Weighted clusters for the spin-1/2 XXZ model on the kagome lattice, Δ = −0.25

Spins 1/2 sit on the infinite kagome lattice (3.6.3.6). Its 2D cell has three sites (A1 to A3), and A2(0,1) is A2 shifted by (0,1) cells. Each cell's six bonds are equivalent, with J = 1: A1–A2, A1–A2(0,1), A1–A3, A1–A3(−1,1), A2–A3, A2–A3(−1,0).
H = Σ J (SˣᵢSˣⱼ + SʸᵢSʸⱼ + Δ SᶻᵢSᶻⱼ) counts each bond once, with Δ = −0.25 and ħ = 1. Bound the ground-state energy per site, e.

Bounds are rounded outwards (lower ones down, upper ones up), and a tiny safety margin can shift even round values. Gaps and percentages come from the printed numbers.

Let t be the mean of ⟨SˣSˣ + SʸSʸ⟩ over the bonds and z that of ⟨SᶻSᶻ⟩ over the bonds. Then e = 2t − 0.5 z. One bond splits by its total Sᶻ, with levels −0.4375, 0.5625, −0.0625. Term by term, e ≥ −2 × 0.4375 = −0.8750.

Any state bounds e from above. These repeat a unit along the given cell vectors, perhaps with commuting or disjoint gates on top, so that interval arithmetic can evaluate them on the infinite lattice.
optimized unit | repeated by | e ≤
three unentangled spins | (1,0) (0,1) | −0.25 + 10⁻⁶
three spins with 6 commuting gates exp(−iθSᶻSᶻ), one a bond, in local axes | (1,0) (0,1) | −0.2567
one 15-site cluster | (2,−3) (1,1) | −0.2579
one 12-site cluster joined by three 4-site gates | (2,−2) (1,1) | −0.2618

For Anderson's cluster bound, spread one cell's total couplings, 6 for t and −1.5 for z, over the matching terms in a cluster, to make an operator W. Averaged over its symmetry copies, ⟨W⟩ = 3e in the ground state, so e ≥ λ/3 for its lowest eigenvalue λ. The weights can be tuned, and other terms added with weights that cancel over equivalent places, since neither changes that average. These are six of 45 clusters tried with tuned weights, each the best trade-off of bound and simplicity in its size range, except II, picked as a weaker contrast:
I, a triangle: A1, A2, A3
II, a hexagon: A1, A3, A2(1,0), A1(1,0), A3(0,1), A2(0,1)
III, a triangle with four of its six neighbours: A1, A2, A3, A1(1,−1), A3(−1,1), A2(1,0), A2(0,1)
IV, a triangle with its six neighbours: A1, A2, A3, A1(0,−1), A2(1,0), A2(0,1), A3(−1,0), A1(1,−1), A3(−1,1)
V, a hexagon with its six neighbours: A1, A3, A2(1,0), A1(1,0), A3(0,1), A2(0,1), A2, A1(0,1), A3(1,0), A1(1,−1), A2(1,1), A3(−1,1)
VI, A1 with its four neighbours and eight further sites: A1, A2, A3, A2(0,1), A3(−1,1), A2(1,0), A3(−1,0), A3(0,1), A2(−1,1), A1(0,1), A1(0,−1), A1(1,−1), A1(−1,1)

The table has certified lower bounds on e, with the number of free weights in brackets. The gap is from a row's best bound to the best trial state's energy, relative to that energy's magnitude, 0.2618.
cluster | sites | bonds | equal weights | tuned weights | added pair terms | added four-site terms | gap | seconds
I | 3 | 3 | −0.2917 | none free | none free | not run | 11% | <0.1
II | 6 | 6 | −0.6142 | none free | none free | none free | 135% | 0.2
III | 7 | 9 | −0.2917 | −0.2857 (8) | −0.2850 (12) | −0.2844 (45) | 8.6% | 0.5
IV | 9 | 12 | −0.2917 | −0.2836 (4) | none free | −0.2831 (15) | 8.1% | 1
V | 12 | 18 | −0.2917 | −0.2819 (2) | −0.2812 (4) | −0.2808 (15) | 7.3% | 3
VI | 13 | 18 | −0.2917 | −0.2807 (8) | −0.2801 (28) | not run | 7.0% | 3
On VI, tuned weights close 37% of the gap from −0.2917 and added pair terms 2.0%. The 3 sites of I beat the 6 of II by 0.3225.

Number the sites of V from 1 to 12. Each row's terms share its weight evenly.
for | terms | equal weight | mean in a ground state of that W | tuned weight
t | 1–2, 1–6, 2–3, 3–4, 4–5, 5–6 | 2 | −0.001 | 2.09
t | 1–7, 1–12, 2–7, 2–10, 3–9, 3–10, 4–9, 4–11, 5–8, 5–11, 6–8, 6–12 | 4 | −0.250 | 3.91
z | 1–2, 1–6, 2–3, 3–4, 4–5, 5–6 | −0.5 | −0.0002 | −0.23
z | 1–7, 1–12, 2–7, 2–10, 3–9, 3–10, 4–9, 4–11, 5–8, 5–11, 6–8, 6–12 | −1 | −0.125 | −1.27
Equal weights let t be −0.250 on 1–7 but −0.001 on the equivalent 1–2. Tuning gives these two terms the weights 0.33 and 0.35, and both means become −0.158 in a mixture of the tuned W's lowest states. For total Sᶻ = 0, 1, 2, 3, 4, W's lowest levels are −0.8455, −0.8460, −0.8317, −0.8086, −0.7317, and no other sector goes below the least of them. With these rounded weights, interval Cholesky factorization proves W ≥ −0.8461, so e ≥ −0.2821. The table's −0.2819 comes from a separate certificate, with the weights tuned to seven decimals.

That optimum still tells apart operators that the lattice makes equivalent. Added terms equalize the set below, the best of up to four tried, using one of the two further free weights.
added terms | mean beforehand | weight
Sᶻ₁Sᶻ₃, Sᶻ₁Sᶻ₅, Sᶻ₃Sᶻ₅, Sᶻ₂Sᶻ₄, Sᶻ₄Sᶻ₆, Sᶻ₂Sᶻ₆ | 0.005 | 0.08
Sᶻ₇Sᶻ₁₂, Sᶻ₈Sᶻ₁₁, Sᶻ₈Sᶻ₁₂, Sᶻ₇Sᶻ₁₀, Sᶻ₉Sᶻ₁₀, Sᶻ₉Sᶻ₁₁ | −0.044 | −0.08
The four earlier weights are now 2.09, 3.91, −0.32, −1.18. With this rounding, W ≥ −0.8436, so e ≥ −0.2812, a gain of 0.0009.

The best lower bound is the table's entry for VI with added pair terms, whose certificate isn't printed. So −0.2801 ≤ e ≤ −0.2618, which is 0.0118 to 0.0301 below the unentangled state's −0.25. Diagonalizing 12 sites with periods (2,−2) (1,1) gives an uncertified −0.2758.
uncertified mean | optimum of cluster VI | best trial state | difference × coefficient in e
t | −0.1565 | −0.1408 | 0.0314
z | −0.0657 | −0.0396 | −0.0131
The last column adds up to 0.0183, which is cluster VI's gap.

Retuning cluster V, without added terms, at other values of Δ gives these bounds, beside its uncertified means:
Δ | e ≥ | t | z
−0.85 | −0.4251 | 0.00 | 0.25
−0.65 | −0.3251 | 0.00 | 0.25
−0.45 | −0.2555 | −0.15 | −0.06
−0.05 | −0.3106 | −0.16 | −0.07
0.15 | −0.3404 | −0.16 | −0.08
0.55 | −0.4015 | −0.16 | −0.08
Used as a trial state at another Δ, the original ground state has energy e + (2z)(Δ + 0.25), which can't be below that row's bound. Since e ≤ −0.2618, Δ = 0.55 gives z ≥ (−0.4015 + 0.2618)/1.6 ≥ −0.088 and Δ = −0.45 gives z ≤ (−0.2555 + 0.2618)/(−0.4) ≤ −0.015.